Two unequal rooms joined by one door

The hard box 0 < x < 9, 0 < y < 5 has a thin hard wall at x = 7, open for 1 < y < 3. Bound the lowest levels of the continuum −∇².

Bounds, including those on the lowest level's shift, are rounded outwards (lower ones down, upper ones up). Gaps, percentages and the shift come from the printed numbers.

Without the wall, the first levels are 106π²/2025 = 0.5166 and 181π²/2025 = 0.8822. With the door shut, the first is 74π²/1225 = 0.596205. At energy E, the mode sin qy with q = mπ/5 has κ = √(q² − E), and with unit value at the wall and zero at both ends, its slope drops there by D = κ(coth 7κ + coth 2κ).

Weinstein's method lowers the levels by relaxing ψ = 0 on the wall to the single condition ∫gψ dy = 0. Take g = 1 on (0, 0.75), 8 on (0.75, 1), 12 on (3, 3.25) and 2 on (3.25, 5), so that G = ∫g sin qy dy = [1 + 7 cos(3q/4) − 8 cos(q) + 12 cos(3q) − 10 cos(13q/4) − 2 cos(5q)]/q. At E = 0.575:

m | κ | D | G | G²/D ≤
1 | 0.42452i | −2.100 | 5.724 | −15.60
2 | 1.002 | 2.041 | −2.537 | 3.16
3 | 1.726 | 3.455 | 3.395 | 3.34
4 | 2.3962 | 4.793 | 4.022 | 3.38
5 | 3.0487 | 6.097 | 0.357 | 0.03
6 | 3.693 | 7.386 | −1.854 | 0.47
7 | 4.3324 | 8.665 | 2.235 | 0.58
8 | 4.969 | 9.938 | −2.139 | 0.47
9 | 5.604 | 11.21 | −3.407 | 1.04
10 | 6.237 | 12.47 | 0.477 | 0.02

The later terms add at most 2.33, for a total of at most −0.78. A negative total means that the constraint removes the one level below E, so λ₁ ≥ 0.575. From above, let ψ solve −∇²ψ = Eψ in each room. Across the door it is piecewise linear, with 0 at the ends and 5 at 1.5, 6 at 2 and 6 at 2.5. Its transform is F = [−10 sin(q) + 8 sin(3q/2) + 2 sin(2q) + 12 sin(5q/2) − 12 sin(3q)]/q². At E = 0.581:

m | κ | D | F | F²D ≤
1 | 0.431527i | −3.1826 | 7.8111 | −194.1
2 | 0.9991 | 2.036 | 4.007 | 32.7
3 | 1.724 | 3.451 | −3.704 | 47.4
4 | 2.395 | 4.790 | −3.783 | 68.6
5 | 3.0477 | 6.095 | 0.4053 | 1.1
6 | 3.692 | 7.384 | 1.020 | 7.7
7 | 4.3317 | 8.663 | −0.305 | 0.9
8 | 4.9684 | 9.937 | 0.352 | 1.3
9 | 5.603 | 11.21 | 1.059 | 12.6
11 | 6.869 | 13.74 | −0.709 | 7.0

The modes that the table skips have F = 0. The later terms add at most 4.8, for a total of at most −10. This has the sign of ∫|∇ψ|² − Eψ², so λ₁ ≤ 0.581. With several functions of each kind the sums become matrices, whose negative eigenvalues count the levels. The first row below starts afresh, with a constant g on each piece of wall and a single hat function in each door, and later rows subdivide these, most finely near the wall's tips.

functions g, ψ | λ₁ | λ₂ | λ₃ | λ₄ | λ₁'s gap/shift | time
2, 1 | 0.568 to 0.584 | 1.055 to 1.137 | 1.65 to 1.77 | 1.79 to 1.94 | 88% | 0.1 s
7, 5 | 0.5767 to 0.5791 | 1.102 to 1.115 | 1.737 to 1.753 | 1.830 to 1.859 | 13% | 0.1 s
13, 9 | 0.57764 to 0.57825 | 1.107 to 1.111 | 1.743 to 1.749 | 1.839 to 1.848 | 3.3% | 0.2 s
27, 19 | 0.577909 to 0.577963 | 1.108 to 1.109 | 1.745 to 1.747 | 1.842 to 1.844 | 0.30% | 0.3 s

The shift of λ₁ from the shut room is 0.01824 to 0.01830, and the table divides by the first. That is 23% of what removing the wall would give, with 40% of it open.